The best order of 6 unequal ions on a ring

6 classical particles move on a circle of radius 1: 3 of kind A (charge q = 1), 2 of kind B (charge q = 2) and 1 of kind C (charge q = 9). A pair at chord distance r adds qq′/r. Find the order in the ground state, and enclose its energy E₀.

Bounds, including the cost of other orders, are rounded outwards (lower ones down, upper ones up), and the closest rival's energy down and its slack up. Percentages come from the printed bounds.

Clusters first. Each pair is best off diametrically opposite, which gives AA 3 × 0.5, AB 6 × 1, AC 3 × 4.5, BB 1 × 2, BC 2 × 9. So E₀ ≥ 41. The sum of a triple's three such pair energies has the minimum (certified as below) AAA 1.732 (×1), AAB 2.859 (×6), AAC 10.305 (×3), ABB 4.569 (×3), ABC 15.824 (×6), BBC 22.265 (×1). Each pair lies in 4 triples, and dividing the total by 4 gives E₀ ≥ 45.17. The 15 clusters of 4, divided by 6, give 48.55. The 6 clusters of 5, divided by 4, give 51.46.

In a fixed cyclic order a pair's angle θ stays between 0 and 2π, and with r = 2 sin(θ/2) its energy has a second derivative of at least (1/8)qq′. Under shifts δ with Σqδ = 0, the pairs' Taylor terms ½ × (1/8)qq′(δ − δ′)² add up to Σqδ², as Σq = 16. So trial angles with net torques G (per radian) bound their whole order by E ≥ E_trial − Σ (1/4)G²/q. Take AABBAC at 0, 36.7, 81.6, 137.6, 185.3, 273.4 degrees. For each later particle, a row gives the distance, the pair energy and the torque on that particle, each calculated from the angles.
A₁ | 0.63, 1.588205, 2.394 | 1.307, 1.530408, 0.886 | 1.865, 1.072589, 0.208 | 1.998, 0.500535, −0.012 | 1.372, 6.561504, −3.481
A₂ | 0.764, 2.618644, 3.169 | 1.542, 1.2969, 0.535 | 1.925, 0.519377, 0.073 | 1.76, 5.113269, −1.379
B₃ | 0.939, 4.260109, 4.006 | 1.573, 1.271624, 0.499 | 1.989, 9.047929, −0.468
B₄ | 0.809, 2.473144, 2.797 | 1.853, 9.713677, 1.972
A₅ | 1.391, 6.472158, 3.345
particle | G | slack
A₁ | 0.005 | 6.3×10⁻⁶
A₂ | −0.004 | 4.0×10⁻⁶
B₃ | 0.018 | 4.1×10⁻⁵
B₄ | −0.02 | 5.0×10⁻⁵
A₅ | 0.012 | 3.6×10⁻⁵
C₆ | −0.011 | 3.4×10⁻⁶
The rows' pair energies sum to 11.253241 + 9.54819 + 14.579662 + 12.186821 + 6.472158. The minimum for AABBAC is therefore in [54.03993, 54.04008].

trial for AABBAC | lower | upper | gap/E₀
equal spacing | 36 | 58 | 41%
equilibrium rounded to 5° | 53.76 | 54.09 | 0.61%
equilibrium rounded to 1° | 54.0344 | 54.0417 | 0.014%
equilibrium rounded to 0.1° | 54.03993 | 54.04008 | 0.00028%
Measured from the final upper bound, the cluster bounds leave 24%, 16%, 10% and 4.8%.

The closest rival, ABABAC, taken at 0, 47.4, 92.2, 136.9, 184.3, 272.2, has the torques 0.001, 0.011, −0.016, 0.009, 0.008, −0.015, so it can't go below its energy less its slack, 54.04876 − 0.00012 = 54.04864. Certifying all 6 orders (up to rotation and reflection) at their equilibria, in interval arithmetic, took under 0.01 s.
rank | order | spacings, each to the nearest degree | E, at least
1 | AABBAC | 37, 45, 56, 48, 88, 87 | 54.040054
2 | ABABAC | 47, 45, 45, 47, 88, 88 | 54.04875
3 | AABABC | 37, 45, 45, 46, 102, 86 | 54.158
4 | AABACB | 34, 44, 47, 88, 102, 45 | 54.199
5 | AAABBC | 36, 34, 44, 57, 103, 86 | 54.205
6 | AAABCB | 34, 34, 45, 101, 101, 45 | 54.358
The first equilibrium's energy is at most 54.040055. So 54.040054 ≤ E₀ ≤ 54.040055, and the ground state is AABBAC. Any inequivalent order costs at least 0.0086 more, about 0.016% of E₀.